The binding threshold of a Morse-like well

A particle on the line has H = −d²/dx² + V with V = gP and P = e^(−3x) − e^(−x) (ħ²/2m = 1). Enclose the coupling g* > 0 above which it has a negative level.

Bounds are rounded outwards (lower ones down, upper ones up). Gaps and percentages come from the rounded numbers as printed.

Put y = e^(−x) > 0, so that y′ = −y and P = y³ − y. For real W(x), integrating ‖ψ′ + Wψ‖² by parts gives H = A†A + U, with A = d/dx + W and U = V + W′ − W². As A†A ≥ 0, H ≥ inf U, and a number lies under U if the difference can be written with no negative term. If U ≥ 0 at some g, nothing binds there or at any smaller g.

At g = 1/2, W = −y has
  W′ = y and W² = y²
  U = y³/2 − y² + y/2 = (1/2)y(y − 1)² ≥ 0
so g* ≥ 1/2.

Take ψ = (1 + y)φ with φ = y^(1/16) e^(−15y/8). Averaging over the normalized φ², ⟨yⁿ⁺¹⟩/⟨yⁿ⟩ = (8n + 1)/30, so ⟨y⟩ = 1/30, ⟨y²⟩ = 1/100, ⟨y³⟩ = 17/3000, ⟨y⁴⟩ = 17/3600 and ⟨y⁵⟩ = 187/36000. Then
  kinetic = ⟨225y⁴/64 + 195y³/64 + 109y²/256 − 13y/128 + 1/256⟩ = 17/1024 + 221/12800 + 109/25600 − 13/3840 + 1/256 = 371/9600
  potential/g = ⟨y⁵ + 2y⁴ − 2y² − y⟩ = 187/36000 + 17/1800 − 1/50 − 1/30 = −1393/36000
so it binds once g > (371/9600)/(1393/36000) = 795/796, and g* ≤ 795/796 < 0.999.

So 0.500 ≤ g* ≤ 0.999, a gap of 56% of g* itself. Numerically (uncertified) g* ≈ 0.8976. On the same scale the lower bound misses it by 44%, and the upper by 11%.